Can He₂H⁴⁺ as an evenly spaced chain hold together at any size?

Nuclei 1–3, of charges 1, 2, 2, are fixed on the z axis at 0, a and 2a. An electron in ℝ³, at distances r₁, r₂, r₃ from them, has H = −½Δ − 1/r₁ − 2/r₂ − 2/r₃ in atomic units. Does its ground energy E(a), plus the nuclear repulsion, ever fall below He⁺'s −2? If the charges are multiplied by t, below which t* does some size fall under the scaled atom's −2t²?

Bounds are rounded outwards (lower ones down, upper ones up), with coefficients of −1/a² rounded up and sizes after "up to" rounded down. The gap comes from the printed bounds.

The point group is C∞v, and no two sites are equivalent. The repulsion is u/a with u = 6/1 + 2/2 = 7. So He₂H⁴⁺ can be bound only where B = a(−2 − E) exceeds u.

Large a. For any vector field F, ‖∇ψ + Fψ‖² ≥ 0 shows that E is above the least value of W = potential + ½div F − ½F². Take F radial, of size Z(1 − r²/(0.5a)²), within 0.5a of each nucleus Z, and zero elsewhere. There the other charges Z′, at distances xa, attract by at most Φ/a + Gr/a², with Φ = Σ Z′/x and G = Σ Z′/(x(x − 0.5)). So W ≥ −Z²/2 − Φ/a − Gr/a² + (Z²r²/2 − 2Zr)/(0.5a)². Minimizing over r leaves −Z²/2 − Φ/a − (2 + 0.25G/Z)²/(0.5a²). Outside, W is harmonic, and it jumps up on leaving a sphere, so it is no lower. With exact distances and Φ and G rounded up, E is above the least of these:
site 1: Φ = 2/1 + 2/2 ≈ 3 and G = 2/(1×0.5) + 2/(2×1.5) ≈ 4.67, giving −0.5 − 3/a − 20.1/a²;
site 2: Φ = 3/1 ≈ 3 and G = 3/(1×0.5) ≈ 6, giving −2 − 3/a − 15.2/a²;
site 3: Φ = 2/1 + 1/2 ≈ 2.5 and G = 2/(1×0.5) + 1/(2×1.5) ≈ 4.34, giving −2 − 2.5/a − 13/a².

Small a. E rises with a (Lieb–Simon) from the united atom's −12.5, so B ≤ u up to a = 7/10.5 ≥ 0.66. Birman–Schwinger floors carry that on. They keep 3 shells of Sturmians a site, and overstate the attraction by giving all later shells the next one's strength, 1/4:
E(0.66) ≥ −6.45 covers a ≤ 7/4.45, so up to 1.5.
E(1.5) ≥ −4.4 covers a ≤ 7/2.4, so up to 2.9.
E(2.9) ≥ −3.81 covers a ≤ 7/1.81, so up to 3.8.
E(3.8) ≥ −3.79 covers a ≤ 7/1.79, so up to 3.9.
From 3.9 on, the large-a formula gives B ≤ 6.9 ≤ 7. So no size of this He₂H⁴⁺ is bound. With 1 and 2 shells the steps only get to 1.6 and 2.7. It takes 4 steps with 3 shells (40 ms) and 3 steps with 4 shells (50 ms).

Charges times t, at size a/t, have t² times the energy and t³ times the repulsion, so t* = sup B/u. (Below it the cluster beats one atom and bare nuclei, though it may still break up in other ways.) The floors below use 20 shells, or where starred Neumann bracketing with a sphere around each nucleus. Between rows E rises, and a²E lies above its chord, being a minimum of functions linear in a. That gives a ceiling on B throughout the stretch from the row before. The last column, from Gaussians, is uncertified.
a | E ≥ | B ≤ | B ≤, throughout | B ≈
0.25 | −9.367 | 1.85 | 2.35 | 1.84
0.5 | −7.239 | 2.62 | 2.62 | 2.62
0.75 | −5.985 | 2.99 | 2.99 | 2.99
1 | −5.162 | 3.17 | 3.17 | 3.16
1.25 | −4.583 | 3.23 | 3.24 | 3.23
1.5 | −4.157 | 3.24 | 3.26 | 3.23
2 | −3.585 | 3.17 | 3.28 | 3.16
2.5 | −3.238 | 3.10 | 3.20 | 3.08
3 | −3.018 | 3.06 | 3.13 | 3.03
4 | −2.764 | 3.06 | 3.20 | 3.00
5 | −2.619 | 3.10 | 3.19 | 3.00
6 | −2.526 | 3.16 | 3.23 | 3.00
7.5 | −2.437 | 3.28 | 3.40 | 3.00
10 | −2.358 | 3.58 | 3.82 | 3.00
12.5 | −2.320 | 4.00 | 4.12 | 3.00
15 | −2.259* | 3.89 | 4.18 | 3.00
Beyond 15, the large-a formula gives B ≤ 4.02. At a = 1.5 a Sturmian trial function has E ≤ −4.151, so B reaches 3.22. The ceiling 4.18 comes from 12.5 ≤ a ≤ 15, where B is really about 3.00, so most of the slack there is in the floors. So 3.22/7 ≤ t* ≤ 4.18/7, or t* is in [0.460, 0.598], a gap of 30% of the lower end.